Borromean windows of ABCD and its parts, in Yukawa wells

Particles move in the three-dimensional continuum at zero total momentum, with H = Σkᵢpᵢ² + gΣxᵢⱼ v(rᵢⱼ), p = −i∇ and v(r) = −exp(−r)/r. Here k = ħ²/2m is 1 for A, 1/3 for B, 1 for C and 1/10 for D, and x is 1 for AB, 1.1 for AC, 0.7 for AD, 1 for BC, 0.16 for BD and 0.82 for CD. For ABC, ABD, ACD, BCD and ABCD, numbered as written, bound the critical g above which H has negative spectrum. Which can be bound while none of their parts is?

Bounds are rounded outwards (lower ones down, upper ones up), which can only narrow a proved window. The table's ratios come from the printed bounds, and are also rounded outwards.

Counting nodes at zero energy shows that p² + gv first binds at g₀ ∈ [1.6798, 1.6799]. So a pair binds at g₀(kᵢ + kⱼ)/x, which is in [2.239, 2.240] for AB, [3.054, 3.055] for AC, [2.639, 2.640] for AD, [2.239, 2.240] for BC, [4.549, 4.550] for BD and [2.253, 2.254] for CD.
If the kinetic energy T is at least Σaᵢⱼpᵢⱼ², with each pᵢⱼ conjugate to rᵢⱼ, then H ≥ 0 for g ≤ g₀ min(a/x). The naive shares (kᵢ + kⱼ)/(number of bodies − 1) drop each pair's overall motion, and Hall and Post's (kᵢ + kⱼ)(mᵢ + mⱼ)/Σm do not. Better still, take a simplex with squared edges Dᵢⱼ, put (Dⱼₗ − Dᵢₗ)/2Dᵢⱼ of each spectator's pₗ into pᵢⱼ, match T whenever pᵢ = −pⱼ and the rest vanish, and tune D until a is nearly proportional to x. Shares and their equations are exact rationals, used unrounded, and decimals of a/x are rounded down. In the other direction, a trial state has negative energy above g = ⟨T⟩/⟨−Σxv⟩.

ABC. For AB, AC and BC, the naive a/x = (2/3, 10/11, 2/3) gives 1.119, and Hall and Post's (16/15, 8/11, 16/15) gives 1.221. Edges D₁₂ = 21, D₁₃ = 29 and D₂₃ = 21 give p₁₂ = (p₁ − p₂)/2 − (4/21)p₃, p₁₃ = (p₁ − p₃)/2 and p₂₃ = (p₂ − p₃)/2 + (4/21)p₁. Matching needs
a₁₂ + (1/4) a₁₃ + (169/1764) a₂₃ = 4/3
(841/1764) a₁₂ + a₁₃ + (841/1764) a₂₃ = 2
(169/1764) a₁₂ + (1/4) a₁₃ + a₂₃ = 4/3
so T = (588/605) p₁₂² + (1948/1815) p₁₃² + (588/605) p₂₃². Now a/x ≥ (0.9719, 0.9757, 0.9719), and nothing binds up to 1.632. A Gaussian with ⟨r²⟩ ≈ (3.70, 5.05, 3.70) has ⟨T⟩ ≤ 1.661 and ⟨Σxv⟩ ≤ −0.6287, so its energy is negative from g = 2.642.

ABD. For AB, AD and BD, the naive a/x = (2/3, 11/14, 65/48) gives 1.119, and Hall and Post's (8/21, 1.234, 2.514) gives only 0.639. Edges D₁₂ = 43, D₁₃ = 41 and D₂₃ = 33 give p₁₂ = (p₁ − p₂)/2 − (4/43)p₃, p₁₃ = (p₁ − p₃)/2 − (5/41)p₂ and p₂₃ = (p₂ − p₃)/2 − (1/33)p₁. Matching needs
a₁₂ + 0.3868 a₁₃ + 0.2812 a₂₃ ≈ 1.333
0.3517 a₁₂ + a₁₃ + 0.2206 a₂₃ ≈ 1.1
0.1656 a₁₂ + 0.1429 a₁₃ + a₂₃ ≈ 0.4333
so T ≈ 1.014 p₁₂² + 0.7073 p₁₃² + 0.1644 p₂₃². Now a/x ≥ (1.013, 1.010, 1.027), and nothing binds up to 1.696. A Gaussian with ⟨r²⟩ ≈ (4.22, 4.05, 3.29) has ⟨T⟩ ≤ 1.046 and ⟨Σxv⟩ ≤ −0.3804, so its energy is negative from g = 2.750.

ACD. For AC, AD and CD, the naive a/x = (10/11, 11/14, 0.6707) gives 1.126, and Hall and Post's (10/33, 1.440, 1.229) gives only 0.509. Edges D₁₂ = 44, D₁₃ = 31 and D₂₃ = 27 give p₁₂ = (p₁ − p₂)/2 − (1/22)p₃, p₁₃ = (p₁ − p₃)/2 − (17/62)p₂ and p₂₃ = (p₂ − p₃)/2 − (13/54)p₁. Matching needs
a₁₂ + 0.5994 a₁₃ + 0.5487 a₂₃ ≈ 2
0.2975 a₁₂ + a₁₃ + 0.0672 a₂₃ ≈ 1.1
0.2066 a₁₂ + 0.0510 a₁₃ + a₂₃ ≈ 1.1
so T ≈ 1.116 p₁₂² + 0.7119 p₁₃² + 0.8331 p₂₃². Now a/x ≥ (1.014, 1.017, 1.015), and nothing binds up to 1.703. A Gaussian with ⟨r²⟩ ≈ (5.32, 3.77, 3.37) has ⟨T⟩ ≤ 1.453 and ⟨Σxv⟩ ≤ −0.5259, so its energy is negative from g = 2.763.

BCD. For BC, BD and CD, the naive a/x = (2/3, 65/48, 0.6707) gives 1.119, and Hall and Post's (8/21, 2.514, 1.054) gives only 0.639. Edges D₁₂ = 50, D₁₃ = 37 and D₂₃ = 43 give p₁₂ = (p₁ − p₂)/2 + (3/50)p₃, p₁₃ = (p₁ − p₃)/2 − (7/74)p₂ and p₂₃ = (p₂ − p₃)/2 − (13/86)p₁. Matching needs
a₁₂ + 0.3535 a₁₃ + 0.4240 a₂₃ ≈ 1.333
0.1936 a₁₂ + a₁₃ + 0.1217 a₂₃ ≈ 0.4333
0.3136 a₁₂ + 0.1644 a₁₃ + a₂₃ ≈ 1.1
so T ≈ 0.9491 p₁₂² + 0.1550 p₁₃² + 0.7769 p₂₃². Now a/x ≥ (0.9491, 0.9690, 0.9474), and nothing binds up to 1.591. A Gaussian with ⟨r²⟩ ≈ (4.42, 3.33, 3.85) has ⟨T⟩ ≤ 1.043 and ⟨Σxv⟩ ≤ −0.4043, so its energy is negative from g = 2.580.

ABCD. For AB, AC, AD, BC, BD and CD, the naive a/x = (4/9, 20/33, 11/21, 4/9, 0.9027, 0.4471) gives 0.746, and Hall and Post's (16/45, 8/33, 1.152, 16/45, 2.347, 0.9837) gives only 0.407. Edges D₁₂ = 75, D₁₃ = 95, D₁₄ = 68, D₂₃ = 72, D₂₄ = 48 and D₃₄ = 63 give p₁₂ = (p₁ − p₂)/2 − (23/150)p₃ − (2/15)p₄, p₁₃ = (p₁ − p₃)/2 − (3/190)p₂ − (1/38)p₄, p₁₄ = (p₁ − p₄)/2 − (27/136)p₂ − (4/17)p₃, p₂₃ = (p₂ − p₃)/2 + (5/36)p₁ + (5/48)p₄, p₂₄ = (p₂ − p₄)/2 − (7/96)p₁ − (3/32)p₃ and p₃₄ = (p₃ − p₄)/2 − (3/14)p₁ − (4/21)p₂. Matching needs
a₁₂ + 0.2660 a₁₃ + 0.4879 a₁₄ + 0.1304 a₂₃ + 0.3282 a₂₄ + 0.00057 a₃₄ ≈ 1.333
0.4268 a₁₂ + a₁₃ + 0.5407 a₁₄ + 0.4082 a₂₃ + 0.00043 a₂₄ + (25/49) a₃₄ ≈ 2
0.4011 a₁₂ + 0.2770 a₁₃ + a₁₄ + 0.0012 a₂₃ + 0.1824 a₂₄ + (4/49) a₃₄ ≈ 1.1
0.1202 a₁₂ + 0.2345 a₁₃ + 0.0014 a₁₄ + a₂₃ + 0.3525 a₂₄ + 0.4768 a₃₄ ≈ 1.333
0.1344 a₁₂ + 0.00011 a₁₃ + 0.0909 a₁₄ + 0.1567 a₂₃ + a₂₄ + 0.0958 a₃₄ ≈ 0.4333
0.00040 a₁₂ + 0.2244 a₁₃ + 0.0701 a₁₄ + 0.3650 a₂₃ + 0.1650 a₂₄ + a₃₄ ≈ 1.1
so T ≈ 0.7359 p₁₂² + 0.8076 p₁₃² + 0.5102 p₁₄² + 0.7290 p₂₃² + 0.1165 p₂₄² + 0.5974 p₃₄². Now a/x ≥ (0.7358, 0.7342, 0.7288, 0.7289, 0.7280, 0.7285), and nothing binds up to 1.222. A Gaussian with ⟨r²⟩ ≈ (4.19, 5.27, 3.81, 4.04, 2.73, 3.56) has ⟨T⟩ ≤ 1.922 and ⟨Σxv⟩ ≤ −0.9678, so its energy is negative from g = 1.986.

Sums of correlated Gaussians (their number and time in brackets) give upper bounds. The last column is the critical g relative to the g at which one of the cluster's pairs first binds, so it is at most 1.
cluster | critical g ≥ | ≤, small basis | ≤, large basis | ratio
ABC | 1.632 | 2.041 (8, 0.1 s) | 1.976 (32, 0.6 s) | [0.728, 0.883]
ABD | 1.696 | 2.105 (8, 0.1 s) | 2.055 (32, 0.6 s) | [0.757, 0.918]
ACD | 1.703 | 2.137 (8, 0.1 s) | 2.072 (32, 0.7 s) | [0.755, 0.920]
BCD | 1.591 | 1.977 (8, 0.1 s) | 1.930 (32, 0.6 s) | [0.710, 0.862]
ABCD | 1.222 | 1.656 (10, 0.2 s) | 1.606 (48, 2.8 s) | [0.545, 0.718]
ABC is bound with no bound part for 1.976 < g ≤ 2.239. ABD is bound with no bound part for 2.055 < g ≤ 2.239. ACD is bound with no bound part for 2.072 < g ≤ 2.253. BCD is bound with no bound part for 1.930 < g ≤ 2.239. ABCD has negative spectrum before any pair does, but BCD is only excluded up to 1.591, so which of them binds first is undecided.